Grand potential of free fermions on the corner-sharing octahedral lattice at T = 1

The infinite corner-sharing octahedral lattice has sites A, B and C in each cell (r₁,r₂,r₃). The bonds are A–B, A–B(−1,0,0), A–B(0,0,−1), A–B(−1,0,−1), A–C, A–C(0,−1,0), A–C(0,0,−1), A–C(0,−1,−1), B–C, B–C(1,0,0), B–C(0,−1,0), B–C(1,−1,0) and their translates, where a bare letter means cell 0. Spinless fermions hop with the one-particle matrix h, whose elements are −1 on every bond, with site energies 1 on A and −1 on B, C measured from the chemical potential. With Boltzmann's constant 1, bound W = −1/6 − T ln 2 − Ω, where Ω is the grand potential per site.

Bounds are rounded outwards (lower ones down, upper ones up), and the gaps between them come from the printed numbers.

Over h's eigenvalues ε, Ω = ⟨ε⟩/2 − T⟨ln 2cosh(ε/2T)⟩. So W is the mean of g(x) = ln cosh((1/2)√x) over the spectrum of x = h². As a sum of T ln(1 + x/ν²) over Matsubara frequencies ν, g has derivatives of alternating sign. The largest absolute row sum of h is 9, so x ≤ 81.

Summing the squares in a row of hᵏ gives the diagonal of h²ᵏ.
At A, h²: 9×1² = 9; h⁴: 9² + 2×4² + 12×2² + 24×1² = 185; h⁶: 8×24² + 17×7² + 4×6² + 16×5² + 6×4² + 8×3² + 8×2² + 40×1² = 6225.
At B and C, h²: 9×1² = 9; h⁴: 9² + 6×4² + 8×2² + 24×1² = 233; h⁶: 33² + 4×26² + 4×24² + 2×16² + 2×14² + 2×10² + 20×7² + 20×5² + 4×4² + 8×2² + 40×1² = 8817.

For k = 0, 1, …, the moments mₖ = ⟨xᵏ⟩ begin 1, 9, 217, 7953, 1077419/3, 54363107/3, 976169921, 164685490507/3. The means of (81 − x)xᵏ begin 72, 512, 9624, 855160/3, 32907832/3, 491633968.

A Gauss, Radau or Lobatto rule replaces the spectrum by a few weighted nodes with the same moments up to order K, fixing none, one or both ends of x's range as nodes. The others are the roots of a polynomial that is orthogonal under the weight which vanishes at those ends. The rule integrates a Hermite interpolant of g, whose remainder has one sign, so rules with a node at 0 give lower bounds and the others upper bounds.
K = 1: Lobatto gives (8/9) g(0) + (1/9) g(81), so W ≥ 0.422.
   Gauss gives g(9), so W ≤ 0.856.
K = 2: Radau gives (136/217) g(0) + (81/217) g(217/9), so W ≥ 0.660.
   Radau gives (648/665) g(64/9) + (17/665) g(81) ≈ 0.6893 + 0.0973, so W ≤ 0.787.
K = 3: Lobatto gives 0.5526 g(0) + 0.4379 g(1203/64) + 0.009493 g(81) ≈ 0 + 0.651 + 0.036, so W ≥ 0.687.
   Gauss, from the roots of 17x² − 750x + 3061, gives 0.8729 g(4.551) + 0.1271 g(39.57) ≈ 0.424 + 0.312, so W ≤ 0.736.
K = 4: Radau, from the roots of 9183x² − 564921x + 5506162, gives 0.4385 g(0) + 0.5029 g(12.14) + 0.05859 g(49.37) ≈ 0 + 0.543 + 0.165, so W ≥ 0.708.
   Radau, from the roots of 20193x² − 731079x + 2499653, gives 0.8255 g(3.823) + 0.17052 g(32.382) + 0.003983 g(81) ≈ 0.344 + 0.368 + 0.015, so W ≤ 0.727.
K = 5: Lobatto, from the roots of x² − 53.875x + 455.93, gives 0.4026 g(0) + 0.51662 g(10.515) + 0.07910 g(43.36) + 0.001701 g(81) ≈ 0 + 0.4993 + 0.2057 + 0.0065, so W ≥ 0.7115.
   Gauss, from the roots of 905469x³ − 70927863x² + 1214618366x − 2741413980, gives 0.71452 g(2.6546) + 0.251108 g(20.7726) + 0.0343697 g(54.9056) ≈ 0.21474 + 0.40080 + 0.10353, so W ≤ 0.7191.

Gaps are relative to the last row's midpoint, W ≈ 0.716, and some odd K are skipped.
K | W ≥ | W ≤ | gap/W
6 | 0.7144 | 0.7177 | 0.46%
7 | 0.7150 | 0.7165 | 0.21%
8 | 0.71564 | 0.71622 | 0.081%
10 | 0.71585 | 0.71597 | 0.017%
12 | 0.715896 | 0.715919 | 0.0032%
14 | 0.7159046 | 0.7159091 | 0.00063%
These rules and 14 exact moments took 0.4 s. The high-temperature series begins 9/8 − 217/192 + 2651/960 − 2616589/276480 ≈ −6.708, with growing terms. At K = 8, knowing only x ≤ 162 gives W ≤ 0.71634, and having no ceiling W ≤ 0.71645, which multiply the gap by 1.2 and 1.4.

Now reverse the hopping's sign on the A–B(0,0,−1) bonds.
At A, h²: 9×1² = 9; h⁴: 9² + 10×2² + 24×1² = 145; h⁶: 2×22² + 3×20² + 2×16² + 8² + 2×7² + 12×5² + 2×4² + 12×3² + 12×2² + 55×1² = 3385.
At B, h²: 9×1² = 9; h⁴: 9² + 2×4² + 10×2² + 24×1² = 177; h⁶: 25² + 2×24² + 2×22² + 20² + 2×16² + 4×10² + 8² + 2×7² + 18×5² + 2×4² + 10×3² + 8×2² + 50×1² = 4873.
At C, h²: 9×1² = 9; h⁴: 9² + 4×4² + 8×2² + 24×1² = 201; h⁶: 25² + 2×24² + 4×22² + 2×20² + 2×12² + 2×10² + 2×6² + 20×5² + 2×4² + 16×3² + 4×2² + 44×1² = 5809.
The moments become 1, 9, 523/3, 4689, 460075/3, 16915427/3, …, first differing at m₂. With the same K for both models, it takes K = 4 to prove that this lowers Ω, by W ≥ 0.739 against the old bound, W ≤ 0.727.